Gap of an XYZ ferromagnet at its factorizing field on the honeycomb bilayer

Spins ½ sit on the honeycomb bilayer (each site has 3 in-plane bonds and 1 interlayer bond). H sums a term h over the bonds: P + 2Q on in-plane bonds and (1/2)P + Q on interlayer bonds, where P projects on 2|↑↑⟩ − 3|↓↓⟩ and Q on the singlet. Bound the least nonzero level Δ in the limit of large tori.

All bounds are rounded outwards (lower ones down, upper ones up). The percentage width comes from the printed bounds.

In Pauli matrices, h = 3/4 − (19/26)XX′ − (7/26)YY′ − (1/4)ZZ′ − (5/52)(Z + Z′) on in-plane bonds and h = 3/8 − (19/52)XX′ − (7/52)YY′ − (1/8)ZZ′ − (5/104)(Z + Z′) on interlayer bonds. The two uniform products of |↑⟩ ± (√6/3)|↓⟩ have zero energy, and overlap by 1/5 per site.

Upper bounds. Call one ground state's spin 0 and the orthogonal spin 1. Then h on in-plane bonds gives 01 the energy 19/13 and 11 the energy 1/13, with amplitude −7/13 for 01 ↔ 10 and −√6/13 for 01 ↔ 11; h on interlayer bonds gives 01 the energy 19/26 and 11 the energy 1/26, with amplitude −7/26 for 01 ↔ 10 and −√6/26 for 01 ↔ 11. Waves of a few flips become orthogonal to both ground states on large tori. One flip spread evenly over all sites costs 3 × 12/13 + 1 × 6/13 = 42/13. The normalized uniform waves of one flip, two on in-plane bonds and two on interlayer bonds have the matrix [[42/13,−6/13,−√3/13], [−6/13,96/13,0], [−√3/13,0,229/26]], whose lowest level gives Δ ≤ 3.18. Bloch waves of all configurations within 1, 2 moves of one flip (12, 54 per cell, 0.05 s) give 3.18, 3.17, and 98.3% of the best one's weight is on single flips. Allowing up to 4 moves gains nothing in the first 3 digits.

Lower bounds come from H² ≥ γH. In H², products of disjoint bonds are ≥ 0, and adjacent ones obey {h,h′} ≥ −c(h + h′), with c set by the worse parity sector of three spins:
in-plane then in-plane, on ↓↑↑, ↑↓↑, ↑↑↓, ↓↓↓: h + h′ = [[17,−13,0,−6], [−13,26,−13,0], [0,−13,17,−6], [−6,0,−6,18]]/13, {h,h′} = [[104,−221,205,−132], [−221,338,−221,156], [205,−221,104,−132], [−132,156,−132,162]]/169, c = 101/221
in-plane then interlayer, on ↓↑↑, ↑↓↑, ↑↑↓, ↓↓↓: h + h′ = [[30,−26,0,−6], [−26,39,−13,0], [0,−13,21,−12], [−6,0,−12,27]]/26, {h,h′} = [[104,−221,205,−132], [−221,338,−221,156], [205,−221,104,−132], [−132,156,−132,162]]/338, c = 0.3257 ≤ 0.326
Also h ≤ h² ≤ 2h on in-plane bonds and (1/2)h ≤ h² ≤ h on interlayer bonds. So the weakest bonds, the in-plane ones, are left with γ = 1 − 4 × 101/221 − 2 × 0.326 ≈ −1.5, which proves nothing.

Knabe's argument squares the star of bonds at each site, which counts each adjacent pair once and each h² twice. The star of 4 has gap ≥ 0.698. Then the weakest bonds, the in-plane ones, are left with γ = 0.698 + 0.698 − 2 ≈ −0.60, which proves nothing.
The squares of bonds have gap ≥ 1.063 (a root of 338x⁴ − 3549x³ + 12456x² − 17586x + 8451). Square each instead, correct the count of h², and pay c for the adjacent pairs left over. Then the weakest bonds, the in-plane ones, are left with γ = 1 × 1.063 − 4 × 101/221 ≈ −0.77, which proves nothing.

A semidefinite program instead splits H² − γH, sharing out its nearby products and each P and Q among clusters so that every cluster's operator is ≥ 0:
clusters added | shapes so far | unknown weights | Δ ≥ | seconds
three connected sites | 2 | 6 | fails (≈ −0.81) | 0.02
a site with its neighbours and all their mutual bonds | 3 | 12 | 0.581 | 0.04
loops of 4 and 6 sites | 5 | 24 | 2.07 | 0.09
all connected sets of 4 | 11 | 60 | 2.12 | 0.2
all connected sets of 5 | 25 | 236 | 2.51 | 0.6
two loops with a common bond, up to 7 sites | 26 | 250 | 2.83 | 0.6
Without the products of disjoint bonds, the last row would give 0.605.

So 2.83 ≤ Δ ≤ 3.17, a width of 11% of the upper bound.